Smearing bounds for a quantum plasma of three species

Point charges Z fill space on a rigid background of charge density −3/(4πr_s³), with Coulomb forces, in Hartree units. We bound the ground-state energy per particle, ε, at r_s = 0.05, 0.2, 1 and 3.

Species | Fixed share | Z | Mass | Statistics
A | 0.3 | 1 | 1 | Fermi, two flavours
B | 0.3 | 2 | 2 | Bose
C | 0.4 | 4 | 8 | Fermi, one flavour

Bounds are rounded outwards (lower ones down, upper ones up) unless marked "about", and each species' trial energy is rounded up. Gaps come from the printed numbers.

Following Lieb and Narnhofer, smear each charge over a radius R, with a share Q(y) of it within yR. By Newton's theorem that lowers the repulsion, and with the self-energies Z²α/R added the electrostatic energy is positive. Here α = (1 + ∫₀¹Q²/y² dy)/2. The background costs ZβR²/(2r_s³) more, with β = ∫₀¹y² dQ. The best R = r_s∛(Zα/β) bounds the potential energy by −cZ^(5/3)/r_s, where c = (3/2)∛(α²β).

(a) The density ∝ y(1 + 5y²)(1 − y²) has Q = (6/7)y⁴ + (16/7)y⁶ − (15/7)y⁸, so Q²/y² = (36/49)y⁶ + (192/49)y⁸ + (76/49)y¹⁰ − (480/49)y¹² + (225/49)y¹⁴. Then 2α = 1 + 36/343 + 64/147 + 76/539 − 480/637 + 15/49 = 181568/147147, and β = 4/7 + 12/7 − 12/7 = 4/7. So ∛(α/β) = 1.026 and c ≤ 0.9021.

(b) The density ∝ (1 + 3y)(1 − y³)/y has Q = (5/8)y² + (5/4)y³ − (1/4)y⁵ − (5/8)y⁶, so Q²/y² = (25/64)y² + (25/16)y³ + (25/16)y⁴ − (5/16)y⁵ − (45/32)y⁶ − (25/16)y⁷ + (1/16)y⁸ + (5/16)y⁹ + (25/64)y¹⁰. Then 2α = 1 + 25/192 + 25/64 + 5/16 − 5/96 − 45/224 − 25/128 + 1/144 + 1/32 + 25/704 = 129397/88704, and β = 5/16 + 3/4 − 5/28 − 15/32 = 93/224. So ∛(α/β) = 1.207 and c ≤ 0.9068.

(c) The density ∝ (1 + 3y³)(1 − y⁴)/y has Q = (5/6)y² + y⁵ − (5/18)y⁶ − (5/9)y⁹, so Q²/y² = (25/36)y² + (5/3)y⁵ − (25/54)y⁶ + y⁸ − (40/27)y⁹ + (25/324)y¹⁰ − (10/9)y¹² + (25/81)y¹³ + (25/81)y¹⁶. Then 2α = 1 + 25/108 + 5/18 − 25/378 + 1/9 − 4/27 + 25/3564 − 10/117 + 25/1134 + 25/1377 = 628462/459459, and β = 5/12 + 5/7 − 5/24 − 5/11 = 865/1848. So ∛(α/β) = 1.135 and c ≤ 0.9041.

The uniform ball has α = β = 3/5 and c = 9/10, the best of these. Here ⟨Z^(5/3)⟩ = 0.3 + 0.3 × 3.1748 + 0.4 × 10.079 = 5.2840, which one radius for all would raise to ∛(⟨Z²⟩²⟨Z⟩) = ∛(7.9² × 2.5) = 5.3835. Ideal Fermi seas bound the kinetic energy by (0.3 × 0.26882 + 0.4 × 0.064618)/r_s² = 0.10649/r_s². From above, fermions take the best of a Fermi sea, a polarized one and a polarized determinant of Gaussians on a bcc lattice while bosons take a Bogoliubov state or a bcc crystal of Gaussians. The species are either mixed but independent, or apart in neutral domains, and the table has each one's energy per particle.

r_s | 0.05 | 0.2 | 1 | 3
ε ≥, uniform balls of one radius | −54.31 | −21.57 | −4.739 | −1.604
ε ≥, (a) | −52.74 | −21.18 | −4.661 | −1.578
ε ≥, (b) | −53.24 | −21.30 | −4.686 | −1.586
ε ≥, (c) | −52.95 | −21.23 | −4.671 | −1.581
ε ≥, uniform balls with R ∝ ∛Z | −52.52 | −21.12 | −4.650 | −1.574
A mixed | 103.01 (sea) | 5.60 (sea) | 0.043 (sea) | −0.047 (polarized)
B mixed | −11.30 (Bogoliubov) | −3.21 (Bogoliubov) | −1.034 (crystal) | −0.447 (crystal)
C mixed | −80.29 (crystal) | −29.41 (crystal) | −6.933 (crystal) | −2.430 (crystal)
ε ≤, mixed | −4.60 | −11.04 | −3.070 | −1.120
A apart | 432.82 (sea) | 25.34 (sea) | 0.647 (sea) | −0.029 (sea)
B apart | −17.10 (Bogoliubov) | −4.99 (Bogoliubov) | −1.360 (crystal) | −0.659 (crystal)
C apart | −86.53 (crystal) | −33.29 (crystal) | −7.969 (crystal) | −2.805 (crystal)
ε ≤, apart | 90.11 | −7.21 | −3.401 | −1.328
best gap/(0.9⟨Z^(5/3)⟩/r_s) | 50% | 42% | 26% | 16%

With each species in its own neutral domain, the kinetic bound becomes about 0.36629/r_s², so ε ≥ 51.40 at r_s = 0.05. That exceeds the upper bound, so there they don't separate in that way.